Weighted Anderson clusters for the spin-(3/2, 1) Heisenberg ladder with unequal diagonals

Each cell n ∈ ℤ has spins aₙ and bₙ of lengths 3/2 and 1 (ħ = 1), and

H = Σₙ [aₙ·aₙ₊₁ + bₙ·bₙ₊₁ + 0.5 aₙ·bₙ + 2 aₙ·bₙ₊₁ + 1.5 bₙ·aₙ₊₁].

Bound the ground-state energy per cell, e, by sharing each coupling among its copies in a finite cluster, equally and then optimally.

Gaps come from the printed, rounded bounds.

If the translates of K add up to H, then e is at least K's lowest level. All bounds are verified and rounded outwards. On the consecutive sites a₁, b₁, a₂, b₂ (written a₁…b₂), equal shares give

K = a₁·a₂ + b₁·b₂ + (1/4) (a₁·b₁ + a₂·b₂) + 2 a₁·b₂ + (3/2) b₁·a₂.

For total spin 0, with a₁ + b₁ of length ½, 3/2 or 5/2, the matrix is [[−3/4, 5√2/4, 0], [5√2/4, −107/20, 9√6/20], [0, 9√6/20, −223/20]]. The lowest sectors of K begin at −(23 + 6√14)/4 ≈ −11.3625 for total spin 0 (3 multiplets), −10.024 for 1 (7), −7.323 for 2 (8) and −3.244 for 3 (6). So e ≥ −11.363.

On a₁…a₃, equal shares give

K = (1/2) (a₁·a₂ + a₂·a₃) + b₁·b₂ + (1/4) (a₁·b₁ + a₂·b₂) + 2 a₁·b₂ + (3/4) (b₁·a₂ + b₂·a₃).

The lowest sectors of K begin at −8.567 for total spin ½ (15 multiplets), −10.137 for 3/2 (24), −8.588 for 5/2 (24) and −6.386 for 7/2 (18). So e ≥ −10.137.

The lowest multiplet has ⟨a₁·a₂⟩ = −2.52 and ⟨a₂·a₃⟩ = −2.80; ⟨a₁·b₁⟩ = 1.425 and ⟨a₂·b₂⟩ = 1.401; ⟨b₁·a₂⟩ = −2.06 and ⟨b₂·a₃⟩ = −1.53. To first order, moving part of a positive coupling to a copy with a higher mean raises the level, though the joint optimum need not follow this for every copy. Optimizing and rounding gives

K = 0.7 a₁·a₂ + 0.3 a₂·a₃ + b₁·b₂ − 0.9 a₁·b₁ + 1.4 a₂·b₂ + 2 a₁·b₂ + 0.1 b₁·a₂ + 1.4 b₂·a₃.

The lowest sectors of K begin at −9.960 for total spin 3/2, −9.943 for 5/2, −9.555 for 7/2 and −8.712 for 9/2. So e ≥ −9.960. This cluster's −9.954 in the table below uses the shares before rounding.

Matrix-product states of bond dimension χ give e ≤ −8.384 (χ = 2), −8.943 (χ = 4), −9.092 (χ = 8), −9.128 (χ = 16), −9.140 (χ = 32) and −9.142 (χ = 48). For 6 of the 9 clusters tried, picked by their results, the table has the lower bound with equal shares, that level's total spin, and the bound with optimized shares. A gap is the distance to −9.142 as a fraction of |e| ≈ 9.142.

cluster | spins | states | equal shares | total spin | gap | optimized | gap | time
a₁…b₂ | 4 | 144 | −11.363 | 0 | 24% | −11.363 | 24% | 0.02 s
a₁…a₃ | 5 | 576 | −10.137 | 3/2 | 11% | −9.954 | 8.9% | 0.05 s
a₁…b₃ | 6 | 1728 | −9.592 | 5/2 | 4.9% | −9.561 | 4.6% | 0.2 s
b₁…b₄ | 7 | 5184 | −9.727 | 3/2 | 6.4% | −9.559 | 4.6% | 0.3 s
a₁…a₄ | 7 | 6912 | −9.732 | 1 | 6.5% | −9.559 | 4.6% | 0.6 s
a₁…b₄ | 8 | 20736 | −9.701 | 0 | 6.1% | −9.559 | 4.6% | 4 s

So −9.559 ≤ e ≤ −9.142. The lower bound comes from the row a₁…b₄, whose shares are listed below. On a₁…b₃ optimizing gains 0.031. With the rest kept equal, reweighting aₙ·aₙ₊₁ and bₙ·bₙ₊₁ alone recovers 1% of the unrounded gain; aₙ·bₙ alone, 63%; aₙ·bₙ₊₁ alone, 5%; bₙ·aₙ₊₁ alone, 8% (separate gains need not add up).

On a₁…b₄, the rounded shares below, listed from left to right, prove e ≥ −9.559. At the optimum, some state of the lowest level gives all copies of a term one mean. The means are uncertified.

term | copies' means at equal shares | new shares | common mean at the optimum | trial state
aₙ·aₙ₊₁ | −2.62, −2.31, −2.66 | −0.12, 0.5, 0.62 | −2.554 | −2.434
bₙ·bₙ₊₁ | −1.09, −0.98, −1.07 | 0.53, 0.5, −0.03 | −1.056 | −1.019
aₙ·bₙ | 1.46, 1.44, 1.44, 1.45 | 0.18, −0.25, 0.13, 0.44 | 1.455 | 1.453
aₙ·bₙ₊₁ | −2.10, −1.82, −2.13 | 1.14, −0.05, 0.91 | −1.977 | −1.920
bₙ·aₙ₊₁ | −2.03, −1.61, −1.97 | −0.08, 1.6, −0.02 | −1.815 | −1.717

With coupling J on bₙ·aₙ₊₁, the cluster a₁…a₃ has these rounded best shares. The upper bounds use χ ≤ 16.

J | equal-share bound | shares of aₙ·aₙ₊₁ | aₙ·bₙ | bₙ·aₙ₊₁ | e ≥ | e ≤
0.375 | −8.332 | 0.9, 0.1 | −0.5, 1 | −0.2, 0.575 | −8.174 | −7.436
0.75 | −8.876 | 0.8, 0.2 | −0.7, 1.2 | −0.1, 0.85 | −8.714 | −7.936
2.25 | −11.546 | 0.5, 0.5 | −11/12, 17/12 | 0.375, 1.875 | −11.367 | −10.483
3 | −13.050 | 0.5, 0.5 | 0.75, −0.25 | 0.75, 2.25 | −12.847 | −11.947